Density-matrix conditions for the anion of 1,2,4-triazine in the Pariser–Parr–Pople model

The neutral parent is C₃H₃N₃, with the SMILES c1cnncn1. Its six heavy atoms, numbered in that order, have one π orbital each, and the six bonds are 1–2–3–4–5–6 and 1–6. The Hamiltonian is H = −t Σ hᵢⱼ + Σ εᵢnᵢ + U Σ nᵢ↑nᵢ↓ + Σ Vᵢⱼ(nᵢ − 1)(nⱼ − 1), where hᵢⱼ = Σσ (c†ᵢσ cⱼσ + h.c.) hops along a bond. Here t = 2.4 eV and U = 11.26 eV. The site energy εᵢ is −2 eV on nitrogens 3, 4 and 6, and 0 elsewhere. The geometry is idealized as flat, with bonds of 1.4 Å and regular rings. The last sum has each pair of atoms once. At r Å apart, Vᵢⱼ is Ohno's form U/√(1 + (Ur/14.4)²) rounded to 0.01 eV, which at the shortest distances gives 7.59 eV at 1.40 Å, 5.25 eV at 2.425 Å and 4.68 eV at 2.80 Å.

We bound E₀, the lowest energy of this finite lattice model with seven π electrons and any spin, by minimizing ⟨H⟩ under conditions that every two-electron density matrix obeys. The dual solutions are verified in interval arithmetic.

Bounds are rounded outwards (lower ones down, upper ones up). Gaps, gains and their percentages come from the printed numbers.

The Hückel levels are −5.991, −4.011, −2.894, 0.894, 2.011 and 3.991 eV, so seven free electrons leave an open shell, with one in the orbital at 0.894 eV. The best determinant found gives E₀ ≤ −9.955 eV and a Lanczos vector of spin 1/2 over 300 determinants gives E₀ ≤ −10.531 eV, a correlation energy of 0.576 eV.

Averaged over spin rotations, the one- and two-electron density matrices have 372 distinct entries, which fix ⟨H⟩ and are tied by ⟨Σnᵢ⟩ = 7 and ⟨c†c(Σnᵢ − 7)⟩ = 0. Condition D asks for ⟨A†A⟩ ≥ 0 for every combination A of products cc, which gives blocks of 21 singlet and 15 triplet pairs. Alone, it lets all 21 electron pairs take the ground state of two electrons with the one-body terms divided by 6, after the products of charges are expanded. That energy is at least −6.8060 eV for a singlet and −6.7437 eV for a triplet, so E₀ ≥ 91.08 + 21×(−6.8060) = −51.8460 eV. This puts 4.01 electrons in one orbital.

Q does the same for c†c†, and G for c†c less a constant, with 36 charge and 36 spin operators. T1 and T2 ask for ⟨A†A + AA†⟩ ≥ 0 with A made of ccc or of c†cc, in which three-electron terms cancel; T2 has 216 spin-½ and 90 spin-3/2 operators.

conditions | largest block | seconds | E₀ ≥ | gap/correlation energy
DQ | 21 | 0.3 | −14.190 | 635%
DG | 36 | 0.5 | −11.031 | 87%
DQG | 36 | 0.6 | −10.762 | 40%
DQG + T1 | 70 | 1.0 | −10.638 | 19%
DQG + T2 terms within a bond | 42 | 0.6 | −10.762 | 40%
DQG + T2 terms on any two atoms | 96 | 0.9 | −10.732 | 35%
DQG + T1 + T2 | 216 | 5.9 | −10.590 | 10%
DQG at Sᶻ = ½, without the spin average | 71 | 4.0 | −10.633 | 18%

The optima found violate the missing conditions by these lowest eigenvalues, for A with a unit vector of coefficients over distinct products of spin orbitals.

optimum | Q (singlet, triplet) | G (charge, spin) | T1 (spin ½, 3/2) | T2 (spin ½, 3/2)
D | −2.2, −2.2 | −7.7, −10 | −2.5, −2.5 | −10, −10
DQ | imposed | −1.2, −0.49 | −0.42, −0.30 | −1.2, −0.59
DG | −0.067, −0.023 | imposed | −0.060, −0.030 | −0.089, −0.031
DQG | imposed | imposed | −0.017, −0.011 | −0.020, −0.020
DQG + T1 | imposed | imposed | imposed | −0.0045, −0.0040

A most violated T2 operator at the DQG optimum has 0%, 53% and 47% of its weight on one, two and three atoms. Of the 0.172 eV that T1 and T2 gain together, T1 alone brings 72% and T2 within bonds 0%. Taking one block out of DQG lowers its unrounded bound (in eV) by 2.837 for G's charge block, 0.138 for Q's singlets, 0.136 for G's spin block, 0.094 for Q's triplets and 0.057 for D's singlets, and by under 0.001 for D's triplets. Some of the uncertified optimal moments compare with the trial state's as follows.

moment | DQ | DQG | all five | trial state
⟨n₁⟩ | 1.137 | 1.061 | 1.063 | 1.065
⟨n₂⟩ | 1.116 | 1.000 | 0.992 | 0.985
⟨n₃⟩ | 1.219 | 1.343 | 1.345 | 1.347
⟨n₄⟩ | 1.196 | 1.311 | 1.322 | 1.330
⟨n₅⟩ | 1.103 | 0.855 | 0.840 | 0.827
⟨n₁↑n₁↓⟩ | 0.159 | 0.210 | 0.222 | 0.226
⟨n₂↑n₂↓⟩ | 0.144 | 0.188 | 0.196 | 0.197
⟨n₃↑n₃↓⟩ | 0.229 | 0.376 | 0.387 | 0.391
⟨n₄↑n₄↓⟩ | 0.209 | 0.377 | 0.394 | 0.403
⟨n₅↑n₅↓⟩ | 0.134 | 0.130 | 0.133 | 0.132
⟨h₁₂⟩ | 0.500 | 1.423 | 1.442 | 1.455
⟨h₁₆⟩ | 0.444 | 0.834 | 0.825 | 0.813
⟨h₂₃⟩ | 0.459 | 1.058 | 1.073 | 1.081
⟨h₃₄⟩ | 0.435 | 0.795 | 0.780 | 0.769
⟨h₄₅⟩ | 0.480 | 1.364 | 1.375 | 1.385
⟨S₁·S₂⟩ | −0.078 | −0.302 | −0.287 | −0.284
⟨S₁·S₆⟩ | −0.044 | −0.078 | −0.063 | −0.053
⟨S₂·S₃⟩ | −0.050 | −0.164 | −0.153 | −0.152
⟨S₃·S₄⟩ | −0.031 | −0.062 | −0.045 | −0.036
natural occupation 3 | 1.407 | 1.940 | 1.946 | 1.950
natural occupation 4 | 1.037 | 0.979 | 0.989 | 1.002
natural occupation 5 | 0.963 | 0.088 | 0.071 | 0.048

As the electron number N varies, the first three rungs give these lower bounds.

N | best determinant | trial spin | E₀ ≤ | DQ | DG | DQG | last gap/correlation energy
4 | −11.508 | 0 | −12.134 | −14.179 | −12.262 | −12.220 | 14%
5 | −19.215 | 1/2 | −19.791 | −23.450 | −20.080 | −20.022 | 40%
6 | −19.657 | 0 | −20.406 | −26.881 | −20.564 | −20.537 | 17%
7 | −9.955 | 1/2 | −10.531 | −14.190 | −11.031 | −10.762 | 40%
8 | 7.012 | 0 | 6.386 | 4.341 | 5.905 | 6.300 | 14%